Casimir bounds for Cu₁₁ as an open chain of 11

All 11 sites are Cu²⁺ (s = 1/2). H = Σ J Sᵢ·Sⱼ over 10 bonds (model values, cm⁻¹):
J = 10 on 1–2, 2–3, 3–4, 4–5, 5–6, 6–7, 7–8, 8–9, 9–10, 10–11
Bound E₀, the lowest of its 2048 energies, by splitting H into solvable pieces.

Bounds are rounded outwards (lower ones down, upper ones up). Gaps, the slack and its shares come from the printed numbers.

If H is a sum of pieces, E₀ is at least the sum of their lowest eigenvalues. S(A) sums the spins on the sites A, so S(A)² = Σ s(s+1) + 2Σ Sᵢ·Sⱼ. Two such spins of sizes a and b, coupled to c (written a ⊗ b → c), have S(A)·S(B) = [c(c+1) − a(a+1) − b(b+1)]/2. Images are under (1 11)(2 10)(3 9)(4 8)(5 7).

Minimizing each bond, E₀ ≥ −10×10×(1/2)×(1/2 + 1) = −75. That would need S₂·S(1,3) = −2×0.75 = −1.5, below its minimum −1.

A star is a site with some of its neighbours. A linear program shares the couplings among stars:
  10 S₂·S(1,3) ≥ −10×(1/2)×(1 + 1) = −10; likewise S₁₀·S(9,11)
  10 S₄·S(3,5) ≥ −10×(1/2)×(1 + 1) = −10; likewise S₈·S(7,9)
  10 S₆·S(5,7) ≥ −10×(1/2)×(1 + 1) = −10
So E₀ ≥ −2×10 − 2×10 − 10 = −50.

Any state's mean energy bounds E₀ from above. A collinear state with 2, 4, 6, 8, 10 down satisfies every bond and gives −10×2.5 = −25. In a coupled state Sᵢ acts as gᵢS(A) (projection theorem), with g = 1 at first. Joining A to B adds the energy K times the product S(A)·S(B), where K = Σ J gᵢgⱼ over the bonds between them:
  Align S(1,3) to 1: g = 1/2.
  Align S(9,11) to 1: g = 1/2.
  S(9,11) with S₁₀, 1 ⊗ 1/2 → 1/2: product (0.75 − 2 − 0.75)/2 = −1, K = 2×10×(1/2) = 10, energy −10; g scales by (2 − 1)/0.75 = 4/3 and −1/3.
  S(1,3) with S₂, 1 ⊗ 1/2 → 1/2: product (0.75 − 2 − 0.75)/2 = −1, K = 2×10×(1/2) = 10, energy −10; g scales by (2 − 1)/0.75 = 4/3 and −1/3.
  S(1,2,3) with S₅, 1/2 ⊗ 1/2 → 1: product (2 − 0.75 − 0.75)/2 = 0.25, K = 0, energy 0; g scales by 1/2 and 1/2.
  S(1,2,3,5) with S₄, 1 ⊗ 1/2 → 1/2: product (0.75 − 2 − 0.75)/2 = −1, K = 10×(1/3) + 10×(1/2) = 25/3, energy −25/3; g scales by (2 − 1)/0.75 = 4/3 and −1/3.
  S(1…5) with S₇, 1/2 ⊗ 1/2 → 1: product (2 − 0.75 − 0.75)/2 = 0.25, K = 0, energy 0; g scales by 1/2 and 1/2.
  S(1…5,7) with S₆, 1 ⊗ 1/2 → 1/2: product (0.75 − 2 − 0.75)/2 = −1, K = 10×(1/3) + 10×(1/2) = 25/3, energy −25/3; g scales by (2 − 1)/0.75 = 4/3 and −1/3.
  S(1…7) with S(9,10,11), 1/2 ⊗ 1/2 → 1: product (2 − 0.75 − 0.75)/2 = 0.25, K = 0, energy 0; g scales by 1/2 and 1/2.
  S(1…7,9,10,11) with S₈, 1 ⊗ 1/2 → 1/2: product (0.75 − 2 − 0.75)/2 = −1, K = 2×10×(1/3) = 20/3, energy −20/3.
So E₀ ≤ −2×10 − 2×25/3 − 20/3 = −130/3, with S = 1/2.

method | certified E₀ | relative gap to −46.320
10 bonds | ≥ −75.000 | 62%
+ 9 stars | ≥ −50.000 | 7.9%
+ mixtures of S(A)², S(B)², S(A)·S(B) on pairs, ≤ 6 connected sites, stars or bicliques (<0.1 s) | ≥ −50.000 | 7.9%
SDP, ⟨O†O⟩ ≥ 0 for O linear in the spins (30 moments, <0.1 s) | ≥ −75.001 | 62%
SDP, O quadratic (540 moments, 0.4 s) | ≥ −46.372 | 0.11%
collinear | ≤ −25.000 | 46%
coupled | ≤ −43.333 | 6.4%
diagonalization (blocks ≤ 165, <0.1 s) | −46.321 to −46.320 | 0

Uncertified ⟨Sᵢ·Sⱼ⟩, averaged over images, in the ground state (coupled state in brackets): −0.632 (−0.500) on 1–2, −0.320 (−0.500) on 2–3, −0.516 (−0.333) on 3–4, −0.396 (−0.417) on 4–5, −0.453 (−0.417) on 5–6. The last split's slack, −46.32 + 50 = 3.68, divides among its pieces by how far their means in that state (from unrounded correlations) exceed their minima:
piece | mean | minimum | share with images
10 S₄·S(3,5) | −9.11 | −10 | 48%
10 S₂·S(1,3) | −9.52 | −10 | 26%
10 S₆·S(5,7) | −9.06 | −10 | 26%

Diagonalization finds S = 1/2 for the ground state. It puts other total spins, led by 3/2, above −40.102, so at least 6.218 cm⁻¹ higher.